Pairing of 21 active electrons in shells on a sphere's surface: quasi-spin bounds

Above four frozen levels, the model keeps four levels (l=4, l=5, l=6, l=7) at ε = 0, 5, 11, 18 (in model units), with room for 9, 11, 13, 15 time-reversed pairs. Of the 21 electrons, one in l=6 stays unpaired (seniority 1), and its fixed energy 11 is left out. With p_j pairs in level j, and S₊ = Σ S_j₊ creating a pair in any state,
H = 10 p₂ + 22 p₃ + 36 p₄ − G S₊S₋, G = 0.2.
Bound the lowest energy E in this sector.

Bounds are rounded outwards (lower ones down, upper ones up), and the terms that go into them to the safe side. Gaps come from the printed numbers, unless stated otherwise.

Blocking leaves Ω = 9, 11, 12, 15 places for 10 pairs. The levels are quasi-spins 9/2, 11/2, 6, 15/2, with S_j₊S_j₋ = p_j(Ω_j − p_j + 1). The Fermi sea p = (9, 1, 0, 0) gives E ≤ 10 − 0.2·(9·1 + 1·11) = 6. The total quasi-spin is ≤ 47/2, so its Casimir gives S₊S₋ ≤ 10·38 = 380 and E ≥ 10 − 0.2·380 = −66. The state φ that attains 380 fills each level to 10/47, and has energy (10/47)·914 − 76 ≤ 118.47.

Schur complement. The state φ draws 10 of 47 places without replacement, so its energy variance is (10·37/46)·[26348/47 − (914/47)²] ≤ 1467.271. Orthogonal to φ the quasi-spin is ≤ 45/2, so S₊S₋ ≤ 9·37 and H ≥ 10 − 0.2·333 = −56.6. With φ's energy rounded down, the lower root of (118.468 − E)(−56.6 − E) = 1467.271 gives E ≥ −64.62.

Two-level pieces. Write H as a sum of three pieces, each with one step of the spectrum and a share of G, so that E is at least the sum of their minima. With q pairs above level k, a piece is tridiagonal in q, for two quasi-spins that Perron–Frobenius makes maximal.
k | piece | quasi-spins | q | lowest ≥
1 | 10 q − 0.138 S₊S₋ | 9/2, 19 | 1 to 10 | −0.050
2 | 12 q − 0.06 S₊S₋ | 10, 27/2 | 0 to 10 | −7.612
3 | 14 q − 0.002 S₊S₋ | 16, 15/2 | 0 to 10 | −0.461
Summing all three, E ≥ −8.13.

Pair vibrations (RPA). Close the lowest level, with nine pairs and energy 0. Let b = S_j₋/√Ω_j above and S_j₊/√Ω_j below. Then b†b is at most the number of excitations and [b, b†] ≤ 1, so Bogoliubov's sum of squares for true bosons, if stable, still bounds H from below. Give the bosons the coupling 0.193, and bound the other 0.007 of G by the Casimir. The modes solve
9/z + 11/(10 − z) + 12/(22 − z) + 15/(36 − z) = 1/0.193.
At z = 4.933 the left side is at most 1.82445 + 2.17091 + 0.70312 + 0.48283 < 1/0.193, so this chemical potential is stable, and the root below that is ≤ 4.232. Its shift from the closed level gives the zero-point energy, and the extra pair counts at the chemical potential, so E ≥ 0 + 4.933 − (4.232 − 0) − 0.007·380 ≥ −1.96.

Cauchy–Schwarz. With weights w = 0.379, 0.39, 0.136, 0.095 of sum 1, S₊S₋ ≤ Σ S_j₊S_j₋/w_j, so H ≥ Σ f_j(p_j) with convex f_j:
f₁ = −(0.2/0.379) p(10 − p), increments −4.75, −3.69, −2.64, −1.58, …, 3.69
f₂ = 10 p − (0.2/0.39) p(12 − p), increments 4.36, 5.38, 6.41, 7.44, …, 14.62
f₃ = 22 p − (0.2/0.136) p(13 − p), increments 4.35, 7.29, 10.24, 13.18, …, 36.71
f₄ = 36 p − (0.2/0.095) p(16 − p), increments 4.42, 8.63, 12.84, 17.05, …, 63.37
The 10 smallest increments end at 4.35 (next: 4.36) and give p = (9, 0, 1, 0), so E ≥ −4.75 + 0 + 4.352 + 0 ≥ −0.40.

The projected BCS state (S₁₊ + 0.1 S₂₊ + 0.028 S₃₊ + 0.015 S₄₊)¹⁰|blocked⟩/10! has a squared norm of about 0.195, the t¹⁰ coefficient of (1 + t)⁹ (1 + 0.01 t)¹¹ (1 + 0.000784 t)¹² (1 + 0.000225 t)¹⁵. It has ⟨p⟩ ≈ 8.58, 1.27, 0.114, 0.0411 and, from unrounded values, Σ 2ε_j⟨p_j⟩ ≤ 16.6444 and ⟨S₊S₋⟩ ≥ 69.3023, so E ≤ 16.6444 − 0.2·69.3023 ≤ 2.784. Barta's least and greatest local energies Hψ/ψ for a converged ψ > 0 (285 components, 20 ms) give 2.583 ≤ E ≤ 2.584, with ⟨p⟩ ≈ 8.57, 1.27, 0.116, 0.0437. That upper bound is a gain of 3.416 on the sea, of which this projected state misses 5.9%.

The column G = 0.2 gives the gap from each lower bound above to 2.584, as a share of that gain. The other two use their own gains, and retuned, unrounded bounds.
method | G = 0.05 | G = 0.2 | G = 0.8 | time
Casimir | 14372% | 2008% | 103% | <1 ms
Schur | 18696% | 1967% | 83% | <1 ms
two-level pieces | 1158% | 314% | 12% | 30 ms
bosons | 5.7% | 133% | 57% | 60 ms
Cauchy–Schwarz | 827% | 87% | 15% | 50 ms